Ground-state energy in 11 dimensions of jellium with the Coulomb repulsion 1/r

Identical classical particles lie in 11 dimensions at mean density 1, with the pair energy v(r) = 1/r. A uniform neutralizing background removes the k = 0 Fourier component. Bound e₀, the infimum of the energy per particle e over all periodic configurations, with any cell and any number of particles in it.

Bounds are rounded outwards (lower ones down, upper ones up). Gaps come from the printed bounds, and shares of the slack are rounded so that they add up.

The potential is a mixture of Gaussians, v = ∫ exp(−τr²) dμ with dμ = τ^(−1/2) dτ/√π. Each is positive and has a positive transform, so it contributes at least the larger of 0 and [(π/τ)^(11/2) − 1]/2, before the background is subtracted. So split v at τ = π into the narrow part s = erfc(√π r)/r and the wide part w, with ŵ(k) = ∫₀^π (π/τ)^(11/2) exp(−π²k²/τ) dμ. Poisson summation gives
e = b + ½ Σ n s(r) + ½ Σ m ŵ(k),
where n is the mean number of partners at distance r, m ≥ 0 is the Bragg intensity at |k| > 0 (1 for each reciprocal vector of a lattice), and transforms use exp(−2πik·x). Both sums are nonnegative, as in Onsager's argument, so e₀ ≥ b = [−ŝ(0) − w(0)]/2 = (−1/5 − 2)/2 = −11/10.

The lowest six of 10 crystals, with both sums taken over all shells and their tails bounded:
crystal | first two r (n) | ½ Σ n s | first two k (m) | ½ Σ m ŵ | e, at most
A₁₁⁺³ | 1.396 (132), 1.612 (990) | 0.03934 | 1.433 (132), 1.52 (440) | 0.07778 | −0.9828
A₁₁⁺⁴ | 1.433 (132), 1.52 (440) | 0.03880 | 1.396 (132), 1.612 (990) | 0.08061 | −0.9805
D₁₁⁺ | 1.414 (220), 1.658 (1024) | 0.0414 | 1.414 (220), 1.658 (1024) | 0.0858 | −0.9728
A₁₁⁺² | 1.345 (132), 1.648 (924) | 0.04839 | 1.357 (132), 1.487 (132) | 0.10543 | −0.9461
A₁₁⁺⁶ | 1.357 (132), 1.487 (132) | 0.04791 | 1.345 (132), 1.648 (924) | 0.10820 | −0.9438
D₁₁* | 1.065 (22), 1.506 (220) | 0.0971 | 1.328 (220), 1.878 (5302) | 0.1835 | −0.8194

The sums can't both be small. For any radial Schwartz function g, Σ n g(r) − Σ m ĝ(k) = ĝ(0) − g(0), so g ≤ s and ĝ ≥ −ŵ give Cohn and Kumar's bound e₀ ≥ b + [ĝ(0) − g(0)]/2. One shell, the same in r and k, satisfies this identity for every cubic in x = πr² times e⁻ˣ if 8x² − 90x + 195 = 0 and n = m = eˣ/((4/11)x − 1). The larger root is x = 8.320, so r = 1.6274 and n = 2027.6. A cubic can thus gain at most (2027.6/2)(2.7752×10⁻⁵ + 4.9768×10⁻⁵), which rounds up to 0.0786. With x = πr² and y = πk², the transform takes x, x², x³ times e⁻ˣ to 5.5 − y, 35.75 − 13y + y², 268.125 − 146.25y + 22.5y² − y³ times e⁻ʸ. So
g = (−0.143 − 0.0123x + 0.016x² − 0.00131x³) e⁻ˣ has
ĝ = (0.01010625 − 0.0041125y − 0.013475y² + 0.00131y³) e⁻ʸ.
Interval arithmetic proves both inequalities for this pair, which gains 0.076553125: e₀ ≥ −1.024.

Optimized polynomials, verified in the same way. Gaps are relative to the correlation energy, 0.9828, by which the upper bound undercuts the 0 of uncorrelated particles. The shells (uncertified) are the first with a weight over 0.001 in the relaxed optimum, the cheapest n, m ≥ 0 that obey Poisson's formula to that degree. No configuration need have them.
degree | r (n) | k (m) | lower bound | gap | seconds
3 | 1.627 (2028) | 1.627 (2028) | −1.0215 | 3.9% | 0.03
7 | 1.567 (1186), 2.191 (3.42×10⁴) | 1.567 (1186), 2.191 (3.42×10⁴) | −1.0056 | 2.3% | 0.06
11 | 1.552 (1038), 2.119 (2.03×10⁴) | 1.552 (1038), 2.12 (2.03×10⁴) | −1.0019 | 1.9% | 0.09
19 | 1.547 (991), 2.093 (1.65×10⁴) | 1.547 (991), 2.093 (1.65×10⁴) | −1.0007 | 1.8% | 0.1
31 | 1.547 (986), 2.089 (1.60×10⁴) | 1.547 (986), 2.089 (1.60×10⁴) | −1.0006 | 1.8% | 0.2
So −1.0006 ≤ e₀ ≤ −0.9828.

On the A₁₁⁺³ crystal, the slack n (s − g)/2 or m (ŵ + ĝ)/2 of the last g is shared as 39.4% at r = 1.396, 8.0% at r = 1.612, 3.6% at r = 1.974, 25.2% at k = 1.433, 2.1% at k = 1.52, 17.3% at k = 1.755 and 4.4% farther out.